Casimir bounds for Mn₁₀ as a polyhedron of 12 triangles and 2 quadrilaterals

Sites 1, 2, 4, 6, 7, 8 are Mn³⁺ (s = 2); sites 3, 5, 9, 10 are Mn⁴⁺ (s = 3/2). H = Σ J Sᵢ·Sⱼ over 22 bonds (model values, cm⁻¹):
J = 40 on 1–5, 1–10, 2–3, 2–9, 3–4, 3–7, 4–5, 5–6, 6–10, 7–9, 8–9, 8–10
J = 20 on 1–2, 4–6, 4–7, 6–7, 6–8, 7–8
J = −20 on 3–5, 3–9, 5–10, 9–10
Bound E₀, the lowest of its 4,000,000 energies, by splitting H into solvable pieces.

Bounds, including those in the coupled state's steps, are rounded outwards (lower ones down, upper ones up). Gaps, the slack and its shares come from the printed numbers.

If H is a sum of pieces, E₀ is at least the sum of their lowest eigenvalues. S(A) sums the spins on the sites A, so S(A)² = Σ s(s+1) + 2Σ Sᵢ·Sⱼ. Two such spins of sizes a and b, coupled to c (written a ⊗ b → c), have S(A)·S(B) = [c(c+1) − a(a+1) − b(b+1)]/2. Images are under the 4 symmetries generated by (1 2)(3 5)(6 7)(9 10) and (3 9)(4 8)(5 10).

Minimizing each bond, E₀ ≥ −6×20×2×(2 + 1) − 12×40×(3/2)×(2 + 1) − 4×20×(3/2)×(3/2) = −3060. That would need S₆·S(4,5,7,8,10) = −3×6 − 2×4.5 = −27, below its minimum −20.

A star is a site with some of its neighbours. A linear program shares the couplings among stars:
  10 S₆·S(4,5,7,8,10) ≥ −10×2×(9 + 1) = −200; likewise S₇·S(3,4,6,8,9)
  10 S₄·S(3,5,6,7) ≥ −10×2×(7 + 1) = −160; likewise S₈·S(6,7,9,10)
  10 S₁·S(2,5,10) ≥ −10×2×(5 + 1) = −120; likewise S₂·S(1,3,9)
  30 S₃·S(2,4,7) ≥ −30×(3/2)×(6 + 1) = −315; likewise S₅·S(1,4,6), S₉·S(2,7,8) and S₁₀·S(1,6,8)
  −20 S₃·S₅ ≥ −20×(3/2)×(3/2) = −45; likewise S₉·S₁₀
  −20 S₃·S₉ ≥ −20×(3/2)×(3/2) = −45; likewise S₅·S₁₀
Pairs in several pieces get their full J: 2×10 = 20 on 1–2, 4–6, 6–7; 30 + 10 = 40 on 1–5, 3–4, 3–7 (and pairs equivalent by symmetry). So E₀ ≥ −2×200 − 2×160 − 2×120 − 4×315 − 2×45 − 2×45 = −2400. No weights do better: ⟨Sᵢ·Sⱼ⟩ = −4 on 1–2, 1–5, 1–10, 2–3, 2–9, 6–7; −3.25 on 3–4, 3–7, 4–5, 5–6, 6–10, 7–9, 8–9, 8–10; 2.25 on 3–5, 3–9, 5–10, 9–10; −4.75 on 4–6, 4–7, 6–8, 7–8 obeys all such inequalities at this energy. But it makes S(4,6,7)² = 18 + 2×(−2×4.75 − 4) = −9, below its minimum 0.

Adding triangles:
  10 S₁·S(2,5,10) ≥ −10×2×(5 + 1) = −120; likewise S₂·S(1,3,9)
  20 S₃·S(2,4,7) ≥ −20×(3/2)×(6 + 1) = −210; likewise S₅·S(1,4,6), S₉·S(2,7,8) and S₁₀·S(1,6,8)
  10 S₁·S(5,10) ≥ −10×2×(3 + 1) = −80; likewise S₂·S(3,9)
  10 S(3,4,7)² ≥ 10×(1/2)×(3/2) = 7.5; likewise S(4,5,6)², S(6,8,10)² and S(7,8,9)²
  −20 S₃·S₅ ≥ −20×(3/2)×(3/2) = −45; likewise S₉·S₁₀
  −20 S₃·S₉ ≥ −20×(3/2)×(3/2) = −45; likewise S₅·S₁₀
  20 S₆·S₇ ≥ −20×2×(2 + 1) = −120
Pairs in several pieces get their full J: 2×10 = 20 on 1–2; 20 + 2×10 = 40 on 1–5; 2×20 = 40 on 3–4, 3–7 (and pairs equivalent by symmetry). Subtract the squares' s(s+1) terms, 80×6 + 40×3.75 = 630. So E₀ ≥ −2×120 − 4×210 − 2×80 + 4×7.5 − 2×45 − 2×45 − 120 − 630 = −2140. Bicliques such as S(3,6)·S(4,5,7) gain nothing.

S(A)², S(B)² and S(A)·S(B) commute, so mixed pieces are solvable too, bonded or not:
  −2.8 S₁·S(3,4,6,7) + 1.1 S(3,4,6,7)² is least at 2 ⊗ 5/2 → 9/2: −2.8×5 + 1.1×8.75 = −4.375 [4 images]
  7.8 S₃·S(2,4,6,7) + 1.4 S(2,4,6,7)² is least at 3/2 ⊗ 4 → 5/2: 7.8×(−7.5) + 1.4×20 = −30.5 [4 images]
  8.2 S₁·S(2,5,10) + 1.4 S(2,5,10)² is least at 2 ⊗ 5 → 3: 8.2×(−12) + 1.4×30 = −56.4 [2 images]
  24 S₃·S(2,4,7) + 3 S(2,4,7)² is least at 3/2 ⊗ 6 → 9/2: 24×(−10.5) + 3×42 = −126 [4 images]
  −6 S₁·S(4,6) + 2 S(4,6)² is least at 2 ⊗ 3 → 5: −6×6 + 2×12 = −12 [4 images]
  −10 S₃·S(5,6) + 3 S(5,6)² is least at 3/2 ⊗ 5/2 → 4: −10×3.75 + 3×8.75 = −11.25 [4 images]
  3.6 S₁·S₂ ≥ −3.6×2×(2 + 1) = −21.6
  6 S₃·S₄ ≥ −6×(3/2)×(2 + 1) = −27; likewise S₄·S₅, S₈·S₉ and S₈·S₁₀
  −22.8 S₃·S₉ ≥ −22.8×(3/2)×(3/2) = −51.3; likewise S₅·S₁₀
Pairs in several pieces get their full J: 2×8.2 + 3.6 = 20 on 1–2; 2.8 − 2.8 = 0 on 1–3; 6 + 2.8 − 2.8 − 6 = 0 on 1–4; 24 + 8.2 + 7.8 = 40 on 1–5; 2×6 + 2×2.8 − 2×2.8 − 2×6 = 0 on 1–6; 2×2.8 − 2×2.8 = 0 on 1–7; 24 + 7.8 + 6 + 2.2 = 40 on 3–4, 3–7; −2×10 = −20 on 3–5; 7.8 + 2.2 − 10 = 0 on 3–6; 2.8 − 22.8 = −20 on 3–9; 6 + 4 + 2×2.8 + 2×2.2 = 20 on 4–6; 4×2.8 + 4×2.2 = 20 on 6–7 (and pairs equivalent by symmetry). Subtract the squares' s(s+1) terms, 102.4×6 + 22×3.75 = 696.9. So E₀ ≥ −4×4.375 − 4×30.5 − 2×56.4 − 4×126 − 4×12 − 4×11.25 − 21.6 − 4×27 − 2×51.3 − 696.9 = −1778.4.

Any state's mean energy bounds E₀ from above. A collinear state with 3, 5, 9, 10 down frustrates 1–2, 4–6, 4–7, 6–7, 6–8, 7–8 and gives −12×120 − 4×45 + 6×80 = −1140. In a coupled state Sᵢ acts as gᵢS(A) (projection theorem), with g = 1 at first. Joining A to B adds the energy K times the product S(A)·S(B), where K = Σ J gᵢgⱼ over the bonds between them:
  Align S(1,6,8) to 6: g = 1/3, inner bonds 20×4 = 80.
  Align S(3,9) to 3: g = 1/2, inner bonds −20×2.25 = −45.
  S₂ with S(3,9), 2 ⊗ 3 → 1: product (2 − 6 − 12)/2 = −8, K = 2×40×(1/2) = 40, energy −320; g scales by (6 − 8)/2 = −1 and 2.
  S(2,3,9) with S₇, 1 ⊗ 2 → 2: product (6 − 2 − 6)/2 = −1, K = 2×40 = 80, energy −80; g scales by (2 − 1)/6 = 1/6 and 5/6.
  S(2,3,7,9) with S₅, 2 ⊗ 3/2 → 7/2: product (15.75 − 6 − 3.75)/2 = 3, K = −20×(1/6) = −10/3, energy −10; g scales by (6 + 3)/15.75 = 4/7 and 3/7.
  S(1,6,8) with S₁₀, 6 ⊗ 3/2 → 9/2: product (24.75 − 42 − 3.75)/2 = −10.5, K = 3×40×(1/3) = 40, energy −420; g scales by (42 − 10.5)/24.75 = 14/11 and −3/11.
  S(1,6,8,10) with S₄, 9/2 ⊗ 2 → 13/2: product (48.75 − 24.75 − 6)/2 = 9, K = 20×(14/33) = 280/33, energy 840/11; g scales by (24.75 + 9)/48.75 = 9/13 and 4/13.
  S(1,4,6,8,10) with S(2,3,5,7,9), 13/2 ⊗ 7/2 → 3: product (12 − 48.75 − 15.75)/2 = −26.25, K > 27.579, energy < −723.9.
So E₀ ≤ 80 − 45 − 320 − 80 − 10 − 420 + 840/11 − 723.9 < −1442.5, with S = 3.

method | certified E₀ | relative gap to −1607.0
22 bonds | ≥ −3060.0 | 90%
+ 186 stars | ≥ −2400.0 | 49%
+ 12 triangles | ≥ −2140.0 | 33%
+ 24 bicliques | ≥ −2140.0 | 33%
29 pieces as above | ≥ −1778.4 | 11%
best mixed pieces found (0.4 s) | ≥ −1716.9 | 6.8%
SDP, ⟨O†O⟩ ≥ 0 for O linear in the spins (16 moments, <0.1 s) | ≥ −2145.8 | 34%
SDP, O quadratic (308 moments, 0.2 s) | ≥ −1636.6 | 1.8%
collinear | ≤ −1140.0 | 29%
coupled | ≤ −1442.5 | 10%
matrix-product state (80 multiplets kept, S = 2, 2 s) | ≤ −1607.0 | 0

Uncertified ⟨Sᵢ·Sⱼ⟩, averaged over images, in the matrix-product state (coupled state in brackets): −2.10 (0.73) on 1–2, −3.44 (−3.70) on 1–5, −2.66 (−2.12) on 3–4, 0.29 (0.49) on 3–5, −2.58 (−2.20) on 3–7, 2.11 (2.19) on 3–9, 0.14 (0.08) on 4–6, −4.55 (−3.67) on 6–7. The last split's slack, −1607 + 1778.4 = 171.4, divides among its pieces by how far their means in that state (from unrounded correlations) exceed their minima:
piece | mean | minimum | share with images
6 S₃·S₄ | −16 | −27 | 26%
24 S₃·S(2,4,7) + 3 S(2,4,7)² | −120.6 | −126 | 13%
8.2 S₁·S(2,5,10) + 1.4 S(2,5,10)² | −46 | −56.4 | 12%
−10 S₃·S(5,6) + 3 S(5,6)² | −6.4 | −11.25 | 11%
7.8 S₃·S(2,4,6,7) + 1.4 S(2,4,6,7)² | −26.3 | −30.5 | 10%
−6 S₁·S(4,6) + 2 S(4,6)² | −8.4 | −12 | 8%
3.6 S₁·S₂ | −7.6 | −21.6 | 8%
−2.8 S₁·S(3,4,6,7) + 1.1 S(3,4,6,7)² | −0.9 | −4.375 | 8%
−22.8 S₃·S₉ | −48.2 | −51.3 | 4%